Contact forces on a line: energy bounds for AABB and AAABB with masses 1 : 2

Particles on a continuous line, at zero total momentum, have H = Σpᵢ²/2mᵢ − Σgᵢⱼ δ(xᵢ − xⱼ), with ħ = 1, masses m_A = 1 and m_B = 2, and couplings g_AA = 0, g_AB = 2 and g_BB = 1. Like particles are bosons. Bound the bottom E of the spectrum of AABB and AAABB, and test its stability.

Bounds given as decimals are rounded outwards (lower ones down, upper ones up), and decimal values of ε down. Percentages come from the printed numbers.

Pairs. If the kinetic energy is shared out as Σaᵢⱼpᵢⱼ², with pᵢⱼ conjugate to xᵢ − xⱼ, each attractive pair contributes at least −g²/4a. With μ the reduced mass, the naive a = 1/[2μ(N − 1)], for N particles, drops the pairs' overall motion, and Hall and Post's a = (mᵢ + mⱼ)/(2μΣm) does not. Their optimized version also mixes spectators' momenta into each pᵢⱼ (particles are numbered alphabetically). Percentages are gaps to the best upper bound, relative to its size.
For AABB, the attractive pairs AB and BB get a = (1/4, 1/6) and E ≥ 4 × (−4) − 3/2 = −35/2 (111%), or a = (3/8, 1/3) and E ≥ 4 × (−8/3) − 3/4 = −137/12 (38%). With p₁₃ = (p₁ − p₃)/2 − (11/49)p₂ − (11/98)p₄ and p₃₄ = (p₃ − p₄)/2, the shares can be a = (0.47582, 0.21383), rounded down, and E ≥ −9.576 (15%).
For AAABB, the attractive pairs AB and BB get a = (3/16, 1/8) and E ≥ 6 × (−16/3) − 2 = −34 (169%), or a = (9/28, 2/7) and E ≥ 6 × (−28/9) − 7/8 = −469/24 (55%). With p₁₄ = (p₁ − p₄)/2 − (43/174)(p₂ + p₃) − (9/58)p₅ and p₄₅ = (p₄ − p₅)/2, the shares can be a = (0.4477, 0.1805), rounded down, and E ≥ −14.79 (17%).

Orderings. Cut space into the orderings of the particles, and split each contact's g into shares y and y′ for the two orderings that meet there. In one ordering, give the particles numbers u that step up by y from left to right. Completing the squares |∂ᵢΨ + 2mᵢuᵢΨ|², with Σmu shifted to 0, absorbs those shares and leaves the energy ε = −2[Σmu² − (Σmu)²/Σm], so E ≥ min ε. One choice is y = g/2. Another is Barta's, 2mᵢuᵢ = −∂ᵢ ln ψ for ψ = exp(−Σκᵢⱼ|xᵢ − xⱼ|) with κ = μg, and then ε is ψ's local energy. Mirror images are counted together.
For AABB, κ = 0 (AA), 4/3 (AB) and 1 (BB).
ordering | ε for y = g/2 | 2mu from ψ | its ε
AABB | −14/3 | −8/3, −8/3, 5/3, 11/3 | −67/6
ABAB | −44/3 | −8/3, −1, 0, 11/3 | −43/6
ABBA | −27/4 | −8/3, −1, 1, 8/3 | −137/18
BAAB | −8 | −11/3, 0, 0, 11/3 | −121/18
Halving is limited by ABAB, where u = (0, 1, 2, 3) and E ≥ −2[24 − 10²/6] = −44/3 (77%). Barta's choice is limited by AABB, and gives E ≥ −67/6 (35%).
For AAABB, κ = 0 (AA), 4/3 (AB) and 1 (BB).
ordering | ε for y = g/2 | 2mu from ψ | its ε
AAABB | −41/7 | −8/3, −8/3, −8/3, 3, 5 | −115/6
AABAB | −136/7 | −8/3, −8/3, 1/3, 0, 5 | −241/18
AABBA | −66/7 | −8/3, −8/3, 1/3, 7/3, 8/3 | −217/18
ABAAB | −104/7 | −8/3, −7/3, 0, 0, 5 | −67/6
ABABA | −24 | −8/3, −7/3, 0, 7/3, 8/3 | −59/6
BAAAB | −8 | −5, 0, 0, 0, 5 | −25/2
Halving is limited by ABABA, where u = (0, 1, 2, 3, 4) and E ≥ −2[40 − 14²/7] = −24 (90%). Barta's choice is limited by AAABB, and gives E ≥ −115/6 (52%).

Best shares. Maximizing min ε, with y + y′ ≥ g at each contact, is a convex problem, whose solution is rounded here. The last column compares its multipliers with the orderings' probabilities in the best one-term trial state, each rounded so that they add up to 1. For AABB:
ordering | y | ε | probability
AABB | 0, 1.465, 0.5 | −8.344 | 0.314 / 0.275
ABAB | 0.979, 0.535, 0.849 | −8.351 | 0.335 / 0.352
ABBA | 1.151, 0.5, 1.151 | −8.352 | 0.239 / 0.248
BAAB | 1.021, 0, 1.021 | −8.340 | 0.112 / 0.125
So E ≥ −8.352, and with six decimals in y, E ≥ −8.348 (0.61%, 0.06 s).
For AAABB:
ordering | y | ε | probability
AAABB | 0, 0, 1.64, 0.5 | −12.75 | 0.158 / 0.128
AABAB | 0, 1.16, 0.36, 0.99 | −12.78 | 0.187 / 0.179
AABBA | 0, 1.34, 0.5, 1.01 | −12.74 | 0.302 / 0.313
ABAAB | 0.74, 0.84, 0, 1.14 | −12.74 | 0.166 / 0.176
ABABA | 0.86, 0.66, 0.66, 0.86 | −12.73 | 0.140 / 0.154
BAAAB | 1.26, 0, 0, 1.26 | −12.71 | 0.047 / 0.050
So E ≥ −12.78, and with six decimals in y, E ≥ −12.75 (0.87%, 0.03 s).

Upper bounds. The state exp(−Σ c × gap between neighbours) is continuous if each rate c depends only on the two groups that the gap separates, and an ordering then has weight Π1/c, as does its mirror image.
For AABB, ψ has c = 8/3 (A|ABB), 11/3 (B|AAB), 16/3 (AA|BB) and 11/3 (AB|AB), and the weighted mean of its ε gives E ≤ −8.223. Rates (2.7, 3.8, 5, 3.9) give −8.270, and a sum of six such terms gives −8.297 (2.6 s).
For AAABB, ψ has c = 8/3 (A|AABB), 5 (B|AAAB), 16/3 (AA|ABB), 5 (AB|AAB) and 8 (BB|AAA), and the weighted mean of its ε gives E ≤ −12.52. Rates (2.8, 4.9, 5.2, 5.3, 7.4) give −12.60, and a sum of six such terms gives −12.64 (4.3 s).

Result. The same method bounds the fragments, whose energies are the break-up thresholds. For AABB, −8.348 ≤ E ≤ −8.297. The thresholds obey E(ABB) ≥ −4.217, E(AAB) ≥ −2.746, E(AB) + E(AB) ≥ −2.667 and E(BB) + E(AA) ≥ −0.500, so AABB is stable by at least 4.0. For AAABB, −12.75 ≤ E ≤ −12.64. The thresholds obey E(AABB) ≥ −8.35, E(ABB) + E(AA) ≥ −4.22, E(AAAB) ≥ −4.22 and E(AAB) + E(AB) ≥ −4.08, and the rest are no lower than the last, so AAABB is stable by at least 4.2.